Magnetization steps of spins 1/2 on a tube of 3 stacked pentagons

All 15 sites have spin s = 1/2. H = Σ J Sᵢ·Sⱼ over 25 bonds:
J = 4 on 1–2, 1–5, 2–3, 3–4, 4–5, 6–7, 6–10, 7–8, 8–9, 9–10, 11–12, 11–15, 12–13, 13–14, 14–15
J = 1 on 1–6, 2–7, 3–8, 4–9, 5–10, 6–11, 7–12, 8–13, 9–14, 10–15
Bound the lowest energy E(S) of each total spin. With M the total Sᶻ, which M are provably the ground state's in H − hM?

Bounds on E(S) are rounded outwards (lower ones down, upper ones up), and the largest ε is rounded up. Gaps, steps and percentages come from the printed numbers.

The polarized state has E(15/2) = 15×1 + 10×0.25 = 17.5. A magnon Σ uᵢS⁻ᵢ lowers this by ε if εuᵢ = Σⱼ J sⱼ(uᵢ − uⱼ). Here Σⱼ J sⱼ is 4.5 on {1…5,11…15} and 5 on {6…10}, which leads to ε(ε − 1/2)(ε − 3/2)(ε² − 10ε + 20)²(ε² − 11ε + 101/4)²(ε² − 13ε + 149/4)² = 0. The largest ε is the top root of ε² − 13ε + 149/4, just under 8.7361 (2-fold). Magnons are bosons whose hard cores and SᶻSᶻ repulsion (J > 0) only raise the energy, so E(15/2 − k) ≥ 17.5 − 8.7361k, and ε is the saturation field.

For S = 5/2, split H − 8M into solvable pieces and their symmetry images, whose minima add up to a lower bound. S(A) sums the spins on the sites A, and a ⊗ b → c gives the sizes of two spins and of their sum. M′ is a piece's own M:
  3.5 S₁·S₂ − 3.5M′ is least at 1/2 ⊗ 1/2 → 0: 3.5×(−0.75) − 3.5×0 = −2.625; likewise S₁·S₅, S₂·S₃, S₃·S₄, S₄·S₅, S₁₁·S₁₂, S₁₁·S₁₅, S₁₂·S₁₃, S₁₃·S₁₄ and S₁₄·S₁₅
  3 S₆·S₇ − 3M′ is least at 1/2 ⊗ 1/2 → 0: 3×(−0.75) − 3×0 = −2.25; likewise S₆·S₁₀, S₇·S₈, S₈·S₉ and S₉·S₁₀
  0.5 S(1,7)·S(2,6) − 0.5M′ is least at 1 ⊗ 1 → 0: 0.5×(−2) − 0.5×0 = −1 [10 images]
Bonds in several pieces get their full J: 3.5 + 0.5 = 4 on 1–2; 2×0.5 = 1 on 1–6; 3 + 2×0.5 = 4 on 6–7 (and bonds equivalent by symmetry). The pieces' fields total 2×3.5 + 2×0.5 = 8 on 1…5, 11…15; 2×3 + 4×0.5 = 8 on 6…10. The sum is −10×2.625 − 5×2.25 − 10×1 = −47.5, so at M = S, E(S) ≥ −47.5 + 8S.

A moment bound minimizes ⟨H⟩ requiring only ⟨O†O⟩ ≥ 0 for spin polynomials O of a given degree (at degree 3, scalars and vectors on connected sites), and that S² acts as S(S+1) in the moments used. From degree 2 it also uses two facts about a sector's lowest state: ⟨[H, Sᵢ·Sⱼ×Sₖ]⟩ = 0, and ⟨[O, [H, O]]⟩ ≥ 0 for O = Σ c Sᵢ·Sⱼ. At S = 5/2 the sizes are 10 (<0.1 s), 251 (0.3 s) and 967 (1 s) moments. Certified bounds on E(S), with the pieces retuned for each S:
S | multiplets | magnons ≥ | pieces ≥ | degree 1 ≥ | degree 2 ≥ | degree 3 ≥ | trial ≤
13/2 | 14 | 8.763 | 8.000 | −16.146 | 8.626 | 8.763 | 8.764
11/2 | 90 | 0.027 | −1.500 | −23.551 | −0.125 | 0.434 | 0.826
9/2 | 350 | −8.709 | −11.000 | −29.815 | −7.934 | −7.288 | −6.558
7/2 | 910 | −17.445 | −19.500 | −34.939 | −14.778 | −14.072 | −12.827
5/2 | 1638 | −26.181 | −27.500 | −38.925 | −20.201 | −19.436 | −18.296
3/2 | 2002 | −34.917 | −32.500 | −41.771 | −23.859 | −23.368 | −23.109
1/2 | 1430 | −43.653 | −32.500 | −43.479 | −25.141 | −24.519 | −24.307

Relative to the spectrum's width, about 17.5 + 24.307 = 41.807, the worst gaps to the trial energies are 46% for magnons (at S = 1/2), 22% for pieces (at S = 3/2), 60% for degree 1 (at S = 13/2), 4.7% for degree 2 (at S = 7/2) and 3.0% for degree 3 (at S = 7/2).

M = S is lowest wherever its trial energy − hS is below the lower bound − hS′ of every other spin S′. That proves these steps below saturation:
  M = 1/2 between h = 0 and −23.368 + 24.307 = 0.939
  M = 3/2 between h = −23.109 + 24.519 = 1.41 and −19.436 + 23.109 = 3.673
  M = 13/2 between h = 8.764 − 0.434 = 8.33 and 17.5 − 8.764 = 8.736
The widest of these, at 1/5 of the full M, spans 26% of the saturation field. The table leaves M = 5/2, 7/2, 9/2 and 11/2 undecided.